Intermediate Hamiltonians for a Coulomb centre inside an attractive shell in two dimensions

In the continuum in two dimensions, H = −½∇² + V(r) in atomic units, with V(r) = −1/r − 0.1e^(−(r − 3)²). Bound the lowest level E with |m| = 1 and with |m| = 2, by splitting off a solvable Coulomb Hamiltonian H₀ and projecting the rest on N functions. Errors, in brackets, are relative to the binding energy.

Bounds are rounded outwards (lower ones down, upper ones up), and the Sturmians' κ and Z in the safe direction. Errors come from the printed numbers.

Write H = H₀ + W with W > 0. By Cauchy–Schwarz, W ≥ Σ|i⟩(B⁻¹)ᵢⱼ⟨j| for any N functions, where Bᵢⱼ = ⟨i|1/W|j⟩. Bazley takes H₀'s lowest eigenstates, so the levels are bounded below by those of an N×N matrix, but capped at the first level of H₀ that is left out. Ritz's upper bound uses ⟨i|W|j⟩ in place of B⁻¹. Integrals and eigenvalues are enclosed in interval arithmetic, and errors are measured from the middle of a validated node count's interval. The tables give that matrix's lowest eigenvalue, the cap, and the resulting bounds.

For |m| = 1, −0.2672954 < E < −0.2672953, and the next level is between −0.08269 and −0.08268. The base potential −1.4/r leaves W = 0.4/r − 0.1e^(−(r − 3)²). H₀'s levels begin −98/225, −0.1568 and −0.08, and its first two reduced radial functions are r^(3/2) e^(−14r/15) and (1 − 28r/75)r^(3/2) e^(−14r/25). In the first, ⟨1/W⟩ ≈ 10.19783, whose inverse 0.0980601 replaces ⟨W⟩ ≈ 0.211089. For N = 2, with normalized functions, B ≈ [[10.19783, −3.188222], [−3.188222, 16.89411]] and B⁻¹ ≈ [[0.104208, 0.0196660], [0.0196660, 0.0629036]].
N | matrix's lowest | cap | lower | Ritz | lower, next level
1 | −0.3375 | −0.1568 | −0.338 (26%) | −0.224 (16%) | −0.1568 (90%)
2 | −0.3330 | −0.08 | −0.333 (25%) | −0.246 (8.0%) | −0.0923 (12%)
3 | −0.3311 | −98/2025 | −0.332 (24%) | −0.249 (6.8%) | −0.0914 (11%)
4 | −0.3302 | −98/3025 | −0.331 (24%) | −0.250 (6.5%) | −0.0911 (10%)
6 | −0.3294 | −98/5625 | −0.330 (23%) | −0.251 (6.1%) | −0.0908 (9.8%)

The deeper base −5.5/r, tuned for N = 6, has the levels −121/18, −2.42 and −121/98. In its lowest state, ⟨1/W⟩ ≈ 0.1212514, whose inverse 8.24733 replaces ⟨W⟩ ≈ 10.9994. For N = 2, with normalized functions, B ≈ [[0.1212514, −0.04493430], [−0.04493430, 0.3706128]] and B⁻¹ ≈ [[8.63532, 1.04697], [1.04697, 2.82517]].
N | matrix's lowest | cap | lower | Ritz | lower, next level
1 | 1.525 | −2.42 | −2.42 (805%) | 4.28 (1700%) | −2.42 (2830%)
2 | −0.1311 | −121/98 | −1.235 (362%) | −0.044 (84%) | −1.24 (1400%)
3 | −0.26562 | −121/162 | −0.747 (179%) | −0.2577 (3.6%) | −0.747 (803%)
4 | −0.26909 | −0.5 | −0.500 (87%) | −0.2653 (0.75%) | −0.500 (505%)
6 | −0.269104 | −121/450 | −0.2692 (0.71%) | −0.2653 (0.75%) | −0.269 (225%)
The cap sets the lower bound on E at N = 1, 2, 3 and 4.

Bound Coulomb states are not complete, but the Sturmians Sₙ, which are r^(3/2) e^(−κr) times Laguerre polynomials orthonormal in the weight 1/r, are. With a base −Z/r, they make H₀ + ½κ² diagonal, with entries κ(n + 1.5) − Z for n = 0, 1, …. Projecting W on Sₙ/r then proves E ≥ −½κ² if that diagonal plus B⁻¹ is positive, and no omitted entry is negative. Any Z ≥ 1.4 keeps W positive, and Z is taken about as large as the omitted entries allow. The Ritz column uses its own κ, at which −½κ² is its result. For N = 1, κ = 0.7365 and Z = 1.84 give the entries −0.73525 and 0.00125, and B⁻¹ ≈ 0.735296 lifts the first to 0.000046. For N = 2, κ = 0.7328 and Z = 2.5 give the entries −1.4008, −0.668 and 0.0648. Then B ≈ [[0.71264118, −0.031327438], [−0.031327438, 0.70066759]], and the sum [[0.00519417, 0.0628632], [0.0628632, 0.762021]] has determinant 6.3×10⁻⁶.
N | κ | Z | lower | Sturmian Ritz | time
1 | 0.7365 | 1.84 | −0.2713 (1.5%) | −0.2636 (1.4%) | 0.1 s
2 | 0.7328 | 2.5 | −0.2685 (0.45%) | −0.2656 (0.63%) | 0.3 s
3 | 0.73194 | 3.2 | −0.26787 (0.21%) | −0.26673 (0.21%) | 0.5 s
4 | 0.7315 | 4 | −0.26755 (0.095%) | −0.26673 (0.21%) | 0.7 s
6 | 0.73128 | 5.4 | −0.267386 (0.034%) | −0.26714 (0.058%) | 1.3 s
From below, two Sturmians beat the best result with six bound states.

For |m| = 2, −0.093077 < E < −0.093076, and the next level is between −0.04505 and −0.04504. With the base −1.4/r, H₀'s levels begin −0.1568, −0.08 and −98/2025, and its first two reduced radial functions are r^(5/2) e^(−14r/25) and (1 − 4r/25)r^(5/2) e^(−2r/5). In the first, ⟨1/W⟩ ≈ 17.63793, whose inverse 0.0566960 replaces ⟨W⟩ ≈ 0.0662829. For N = 2, with normalized functions, B ≈ [[17.63793, −2.227398], [−2.227398, 30.71742]] and B⁻¹ ≈ [[0.0572200, 0.00414917], [0.00414917, 0.0328557]].
N | matrix's lowest | cap | lower | Ritz | lower, next level
1 | −0.100104 | −0.08 | −0.1002 (7.7%) | −0.0905 (2.8%) | −0.0800 (78%)
2 | −0.09991 | −98/2025 | −0.1000 (7.4%) | −0.09227 (0.87%) | −0.0484 (7.4%)
3 | −0.09989 | −98/3025 | −0.0999 (7.3%) | −0.09237 (0.76%) | −0.0470 (4.3%)
4 | −0.09989 | −98/4225 | −0.0999 (7.3%) | −0.09240 (0.73%) | −0.0469 (4.1%)
6 | −0.09989 | −98/7225 | −0.0999 (7.3%) | −0.09242 (0.71%) | −0.0469 (4.1%)

The deeper base −3.6/r, tuned for N = 6, has the levels −1.0368, −648/1225 and −0.32. In its lowest state, ⟨1/W⟩ ≈ 0.847254, whose inverse 1.18028 replaces ⟨W⟩ ≈ 1.45720. For N = 2, with normalized functions, B ≈ [[0.8472540, −0.2950330], [−0.2950330, 1.799223]] and B⁻¹ ≈ [[1.25176, 0.205261], [0.205261, 0.589454]].
N | matrix's lowest | cap | lower | Ritz | lower, next level
1 | 0.1435 | −648/1225 | −0.529 (468%) | 0.421 (552%) | −0.529 (1070%)
2 | −0.08160 | −0.32 | −0.320 (244%) | −0.0762 (18%) | −0.320 (610%)
3 | −0.092691 | −648/3025 | −0.215 (131%) | −0.0916 (1.6%) | −0.215 (377%)
4 | −0.093200 | −648/4225 | −0.1534 (65%) | −0.09289 (0.20%) | −0.154 (242%)
6 | −0.09320004 | −648/7225 | −0.09321 (0.14%) | −0.09291 (0.18%) | −0.0897 (99%)
The cap sets the lower bound on E at N = 1, 2, 3 and 4.

With Sturmians, the entries are κ(n + 2.5) − Z. For N = 1, κ = 0.4405 and Z = 1.54 give the entries −0.43875 and 0.00175, and B⁻¹ ≈ 0.438836 lifts the first to 0.000086. For N = 2, κ = 0.4346 and Z = 1.95 give the entries −0.8635, −0.4289 and 0.0057. Then B ≈ [[1.1507018, 0.092774649], [0.092774649, 1.1456204]], and the sum [[0.0112462, −0.0708387], [−0.0708387, 0.449726]] has determinant 0.000040.
N | κ | Z | lower | Sturmian Ritz | time
1 | 0.4405 | 1.54 | −0.0971 (4.3%) | −0.0905 (2.8%) | 80 ms
2 | 0.4346 | 1.95 | −0.0945 (1.5%) | −0.09227 (0.87%) | 0.3 s
3 | 0.4331 | 2.38 | −0.09379 (0.77%) | −0.09262 (0.49%) | 0.4 s
4 | 0.43238 | 2.8 | −0.09348 (0.43%) | −0.09262 (0.49%) | 0.6 s
6 | 0.43183 | 3.6 | −0.09324 (0.18%) | −0.09281 (0.29%) | 0.9 s
From below, these Sturmians don't beat the best result with six bound states.